Metropolis dynamics of a binary source with two bits of memory

A doubly infinite stationary sequence of bits continues with a 1 after 00, 01, 10 and 11 with probabilities 1/2, 1/2, 3/4 and 1/4. Each site flips at the rate min(1, new probability/old probability). Bound the generator's gap Δ in equilibrium.

All bounds are rounded outwards (lower ones down, upper ones up), and the certificate's g − Σa is rounded down. The percentage width comes from the printed bounds, as does the percentage after “at least”, which is rounded down.

Minus the generator is H = Σhᵢ, where hᵢ flips site i (the dot), and is a projector times the sum g of its two rates:
context | 0 → 1 | 1 → 0 | g
00·00 00·11 01·10 11·00 | 1/2 | 1 | 3/2
00·01 00·10 01·00 10·00 10·11 11·01 | 1 | 2/3 | 5/3
01·01 10·01 10·10 | 1 | 2/9 | 11/9
01·11 11·10 | 1/6 | 1 | 7/6
11·11 | 1/18 | 1 | 19/18

Path coupling gives Δ ≥ κ if a one-site difference between two copies always heals faster, by κ, than it spreads. It spreads to a neighbour at the difference of that neighbour's two flip rates. The worst contexts, one for each net rate:
context | healing rate | spreading rates at offsets −2,−1,1,2 | net
0101·0110 | 11/9 | 1/3, 4/9, 17/18, 4/9 | −17/18
0001·0110 | 11/9 | 1/2, 1/3, 17/18, 4/9 | −1
0011·1100 | 19/18 | 1/3, 7/9, 7/9, 1/3 | −7/6
0011·1101 | 19/18 | 1/3, 7/9, 7/9, 4/9 | −23/18
1011·1101 | 19/18 | 4/9, 7/9, 7/9, 4/9 | −25/18
So it fails.

On 2 free sites (in parentheses) between fixed ones, the slowest blocks of H are
01(00,01,10,11)10: [[36,−18,−18,0], [−4,7,0,−3], [−4,0,7,−3], [0,−18,−18,36]]/18, eigenvalues 0, 7/18, 2, 43/18
01(00,01,10,11)11 (and 1 more with this spectrum): [[36,−18,−18,0], [−12,15,0,−3], [−4,0,5,−1], [0,−18,−18,36]]/18, characteristic polynomial x(x − 2)(108x² − 336x + 145), eigenvalues 0, (28 − √349)/18, 2, (28 + √349)/18
10(00,01,10,11)01: [[18,−9,−9,0], [−6,15,0,−9], [−6,0,15,−9], [0,−2,−2,4]]/9, characteristic polynomial x(3x − 5)(27x² − 111x + 86), eigenvalues 0, (37 − √337)/18, 5/3, (37 + √337)/18
10(00,01,10,11)11 (and 1 more with this spectrum): [[27,−9,−18,0], [−18,36,0,−18], [−4,0,7,−3], [0,−12,−18,30]]/18, characteristic polynomial x(108x³ − 600x² + 1003x − 513), eigenvalues 0, 1.02, 1.58, 2.96
11(00,01,10,11)11: [[36,−18,−18,0], [−12,13,0,−1], [−12,0,13,−1], [0,−18,−18,36]]/18, eigenvalues 0, 13/18, 2, 49/18

On 3 free sites, the slowest blocks of H are
01(000,001,010,011,100,101,110,111)01 (and 1 more with this spectrum): [[54,−18,−18,0,−18,0,0,0], [−12,48,0,−18,0,−18,0,0], [−12,0,39,−18,0,0,−9,0], [0,−4,−4,11,0,0,0,−3], [−12,0,0,0,39,−18,−9,0], [0,−4,0,0,−4,11,0,−3], [0,0,−18,0,−18,0,54,−18], [0,0,0,−18,0,−18,−12,48]]/18, characteristic polynomial x(x − 2)(3x − 11)(108x² − 300x + 119)(324x³ − 2736x² + 6825x − 4843), eigenvalues 0, (25 − 2√67)/18, 1.22, 2, (25 + 2√67)/18, …
01(000,001,010,011,100,101,110,111)10: [[54,−18,−18,0,−18,0,0,0], [−12,48,0,−18,0,−18,0,0], [−4,0,22,−9,0,0,−9,0], [0,−12,−18,33,0,0,0,−3], [−12,0,0,0,48,−18,−18,0], [0,−4,0,0,−4,9,0,−1], [0,0,−18,0,−12,0,33,−3], [0,0,0,−18,0,−18,−18,54]]/18, eigenvalues 0, 0.463, 4/3, 1.94, 2.24, …

A short certificate, checked exactly, is M = 0.5{h₁,h₂} + 0.5{h₂,h₃} + {h₁,h₃} + ΣᵢΣ_P aᵢ(P) g(P) Pᵢ ≥ 0, where h = Σg(P) P, with one projector P for each context:
context | g | a₁, a₂, a₃ | g − Σa
00·00 | 3/2 | 0.25, 0.6, 0.26 | 0.39
00·01 | 5/3 | 0.17, 0.73, 0.37 | 0.396
00·10 | 5/3 | 0.1, 0.02, 1.15 | 0.396
00·11 | 3/2 | 0.4, −0.15, 0.86 | 0.39
01·00 | 5/3 | 1.2, 0, 0.07 | 0.396
01·01 | 11/9 | 0.39, 0.48, −0.04 | 0.392
01·10 | 3/2 | 0.4, 0.35, 0.36 | 0.39
01·11 | 7/6 | 0.35, 0.55, −0.13 | 0.396
10·00 | 5/3 | 0.37, 0.75, 0.15 | 0.396
10·01 | 11/9 | 0.05, 0.75, 0.03 | 0.392
10·10 | 11/9 | −0.04, 0.5, 0.37 | 0.392
10·11 | 5/3 | 0.25, 0.48, 0.54 | 0.396
11·00 | 3/2 | 0.87, −0.2, 0.44 | 0.39
11·01 | 5/3 | 0.54, 0.48, 0.25 | 0.396
11·10 | 7/6 | −0.12, 0.53, 0.36 | 0.396
11·11 | 19/18 | 0, 0.6, 0.06 | 0.395
The anticommutators have total weight 1 at each distance up to 2, as in H², and farther terms commute and have products ≥ 0. So the translates of M add up to at most H² − 0.39H, and Δ ≥ 0.39.

The transfer matrix on 00, 01, 10, 11 is [[2,2,0,0], [0,0,2,2], [1,3,0,0], [0,0,3,1]]/4. From (x − 1)(16x³ + 4x² − 1) = 0 its top eigenvalue is 1, with left vector (3, 6, 6, 4) and right (1, 1, 1, 1). So P(000) = 3/38, P(001) = 3/38, P(010) = 3/19, P(011) = 3/19, P(100) = 3/38, P(101) = 9/38, P(110) = 3/19, P(111) = 1/19.

Upper bounds. A test function Σₓe^(ikx)uₓ gives Δ ≤ f/S, its Dirichlet form over its variance, per site. Below, [w] is 1 where the string w occurs and 0 elsewhere. For u = [0] at k = π, f sums probability × rate × |change|² over one direction of each move that contributes: 00(1→0)00 3/304 × 1 × 1; 00(1→0)01 9/304 × 2/3 × 1; 00(1→0)10 9/304 × 2/3 × 1; 00(1→0)11 3/304 × 1 × 1; 10(1→0)00 9/304 × 2/3 × 1; 10(1→0)01 27/304 × 2/9 × 1; 10(1→0)10 27/304 × 2/9 × 1; 10(1→0)11 9/304 × 2/3 × 1; 1(1→0)1 1/19 × 1 × 1; 01(1→0)00 9/304 × 2/3 × 1; 01(1→0)01 27/304 × 2/9 × 1; 11(1→0)00 3/304 × 1 × 1; 11(1→0)01 9/304 × 2/3 × 1. S is the Fourier sum of the covariances at all distances. The best few distinct bounds from each length of string, with k the best multiple of π/2 or π/3 for each u:
u | mean | covariance at distance 0, 1, … | k | S | f | Δ ≤
[0] | 9/19 | 90/361, −24/361, 9/722 | π | 90/247 | 79/304 | 0.714
[01] | 6/19 | 78/361, −36/361, 27/1444 | π | 102/247 | 121/304 | 0.964
[11] | 4/19 | 60/361, 3/361, −45/1444 | 2π/3 | 804/3439 | 29/152 | 0.817
[011] | 3/19 | 48/361, −9/361, −9/361 | 2π/3 | 795/3439 | 35/152 | 0.997
[101] | 9/38 | 261/1444, −81/1444, 189/5776 | π | 315/988 | 1/4 | 247/315
[0110] | 9/76 | 603/5776, −81/5776, −81/5776, 891/46208 | 2π/3 | 0.1805 | 357/2432 | 0.814
Optimizing u on 3, 4, 5, 7, 9 sites (4, 8, 16, 64, 256 parameters, 0.5 s) gives Δ ≤ 0.556, 0.5468, 0.5438, 0.5433, 0.5433 at k = 3π/4.

Lower bounds. Let εₘ be the least nonzero level of m consecutive terms with the worst fixed boundary. Terms more than 2 apart commute, so their products are ≥ 0, and ‖h‖ ≤ 5/3. Squaring the block and adding its translates, as Knabe did, then gives Δ ≥ (mεₘ − 2² × 5/3)/(m − 2), which no length below makes positive. More flexibly, a semidefinite program makes Σᵢⱼhᵢhⱼ/(m − |i − j|) − γΣhᵢ/m + Y⊗1 − 1⊗Y ≥ 0 on the block, where Y acts on the excited states of m − 1 terms, within each class of strings that they connect. Over all translates Y cancels and only distant products are missing, so H² ≥ γH and Δ ≥ γ.
m | largest matrix | εₘ ≥ | that boundary | unknowns in Y | γ | seconds
3 | 8 | 0.4631 | 01…10 | 96 | 0.487 | 0.06
4 | 16 | 0.5032 | 01…11 | 448 | 0.528 | 0.1
5 | 32 | 0.4802 | 01…10 | 1920 | 0.5395 | 2
6 | 64 | 0.4816 | 01…10 | – | not run | 0.03
7 | 128 | 0.4937 | 01…10 | – | not run | 0.1
8 | 256 | 0.5050 | 01…11 | – | not run | 0.5

What mattered at m = 5. Each version of that inequality is limited by a worst block state (uncertified), whose products at distance 0, 1, … add up to about the best γ, in units of its energy. With Y = 0 it has 21, 23, 13, 23, 21% (100% in all before rounding) of its energy on successive terms, whereas Y forces equal shares.
version | % of its energy in the leading contexts | products by distance | γ
Y = 0 | 01·01: 22, 10·10: 22, 01·11: 9, 11·10: 9, the rest: 38 | 1.337, −0.904, −0.219, 0.011, 0.003 | 0.227
no products beyond distance 2 | 01·01: 18, 10·10: 18, 10·11: 11, 11·01: 11, the rest: 42 | 1.397, −0.655, −0.234 | 0.507
full | 01·01: 14, 10·10: 14, 10·11: 11, 11·01: 11, the rest: 50 | 1.413, −0.626, −0.264, 0.013, 0.004 | 0.5395

So 0.5395 ≤ Δ ≤ 0.5433, a width of 0.70% of the upper bound. The level ε₈ ≤ 0.5051, with 16, 19, 9, 6, 6, 9, 19, 16% of its energy on successive terms (averaged over its degenerate states), lies at least 6.3% below Δ: the ends put it inside the bulk gap.